Four strictly correlated dipoles in a harmonic dot

In the continuous plane, four dipoles have the angle-averaged density ρ of oscillator orbitals of unit length. By radial nodes and angular momentum, the occupations are 1 in (0, 0), 2 in (0, 1) and 1 in (1, 0). Pairs at distance d repel with w = 1/d³. V is the least mean repulsion of any plan, a joint distribution of the 4 positions with density ρ.

Bounds on V are rounded outwards (lower ones down, upper ones up), and percentages come from the printed numbers unless stated otherwise.

A first bound uses only ∫r²ρ = 1·1 + 2·2 + 1·3 = 8. As Σ_{i<j} d² = 4Σ|r_i|² − |Σr_i|², the mean d² of the 6 pairs is at most (2/3)·8 ≈ 5.33, and since w is falling and convex in d², V is at least 6 times w at that d²: V ≥ 0.487.

Upper bounds. The mean number N(r) within r is 1, 2, … at r = 0.800, 1.25, 1.70. Cut ρ into 1600 thin annuli of equal weight, deal them into 400 equally likely configurations, optimize each one's angles and rotate it at random. Placing dipoles at N(r) = t, 1 + t, 2 + t, … for 0 < t < 1 gives V ≤ 1.03552, the zigzag t, 2 − t, 2 + t, 4 − t gives 0.91123, and annealing the deal gives 0.89220 (3 s).

Lower bounds. Suppose w ≥ g = u(r) + u(r′) + Σ_{l≤L} K_l(r, r′) cos lθ at all radii and mutual angles θ, where each kernel K_l is positive semidefinite. Summed over all pairs and self-pairs, its term is a sum of squared multipole moments, which average at least those of ρ (zero for l > 0). So V ≥ 3∫ρu + ½∬ρρK₀ − ½Σ∫ρK_l(r, r). A semidefinite program finds g in 18 radial splines, and interval arithmetic checks it everywhere, lowering it slightly where needed. Gaps to the best plan are relative to its repulsion:
L | unknowns | V ≥ | gap | time | g at r = r′ = 1.3
0 | 171 | 0.56591 | 37% | 4 s | 0.0569
1 | 342 | 0.86376 | 3.2% | 4 s | 0.1508 + 0.1427 cos θ
2 | 513 | 0.89085 | 0.15% | 7 s | 0.2040 + 0.1947 cos θ + 0.0464 cos 2θ
3 | 684 | no gain | 0.15% | 6 s | 0.2034 + 0.1949 cos θ + 0.0458 cos 2θ
Terms of g under 0.00005 in size are left out.

So 0.89085 ≤ V ≤ 0.89220. What follows is uncertified. In the best plan, multipole fluctuations account for 5% of the unrounded gap (l = 0), 9% (l = 1) and 15% (l = 2). The rest is any other l, w − g on the plan's pairs, and discretization.

The bound's derivative approximates the Kantorovich potential v = δV/δρ; a trap −v would balance the repulsion. The last three columns are averages over the best plan, for a dipole at r and for the count within r:
r | N(r) | ρ | v − v(2.3) | outward force | distance to nearest neighbour | count's variance
0.32 | 0.19 | 0.58 | 1.17 | 0.61 | 1.5 | 0.16
0.59 | 0.60 | 0.48 | 0.986 | 0.76 | 1.5 | 0.24
0.8 | 1.00 | 0.40 | 0.817 | 0.80 | 1.5 | 0.07
0.99 | 1.40 | 0.35 | 0.667 | 0.76 | 1.5 | 0.24
1.2 | 1.88 | 0.31 | 0.512 | 0.72 | 1.6 | 0.27
1.3 | 2.11 | 0.29 | 0.444 | 0.68 | 1.6 | 0.32
1.5 | 2.57 | 0.24 | 0.318 | 0.58 | 1.6 | 0.28
1.7 | 2.99 | 0.18 | 0.211 | 0.48 | 1.7 | 0.02
1.9 | 3.34 | 0.13 | 0.124 | 0.39 | 1.8 | 0.23
2.3 | 3.79 | 0.048 | 0 | 0.25 | 2.1 | 0.17

How closely the rounded series for g follow w at r = r′ = 1.3:
θ | w | L = 1 | L = 2
15° | 25.5851 | 0.2886 | 0.4322
30° | 3.2816 | 0.2744 | 0.3958
45° | 1.0152 | 0.2517 | 0.3417
60° | 0.4552 | 0.2222 | 0.2782
75° | 0.2522 | 0.1877 | 0.2142
90° | 0.1609 | 0.1508 | 0.1576
105° | 0.1139 | 0.1139 | 0.1134
120° | 0.0876 | 0.0795 | 0.0835
150° | 0.0631 | 0.0272 | 0.0586
180° | 0.0569 | 0.0081 | 0.0557

Each program's dual is a relaxed pair distribution. In any plan 4 + 2⟨Σ_{i<j} cos lθ⟩ is a mean square, but these distributions need to keep it nonnegative only for l ≤ L:
l | L = 1 | L = 2 | plan
1 | 0.4 | 0.2 | 0.2
2 | −5 | 0.3 | 0.2
3 | 11 | 2.4 | 2.0
4 | 7 | 9 | 10
5 | −2.6 | 2.4 | 2.5
6 | 4 | 2.6 | 3

Some of the plan's configurations, as radii and angles from the outermost, with their repulsion before rounding:
1.8 at 0°, 1.7 at 158°, 1.3 at 259°, 0.23 at 74°: repulsion 0.872
1.9 at 0°, 1.6 at 171°, 1.1 at 268°, 0.40 at 74°: repulsion 0.908
2.0 at 0°, 1.4 at 175°, 1.0 at 273°, 0.53 at 72°: repulsion 0.903
2.3 at 0°, 1.3 at 177°, 0.94 at 280°, 0.65 at 68°: repulsion 0.897
2.4 at 0°, 1.2 at 179°, 0.85 at 285°, 0.75 at 70°: repulsion 0.890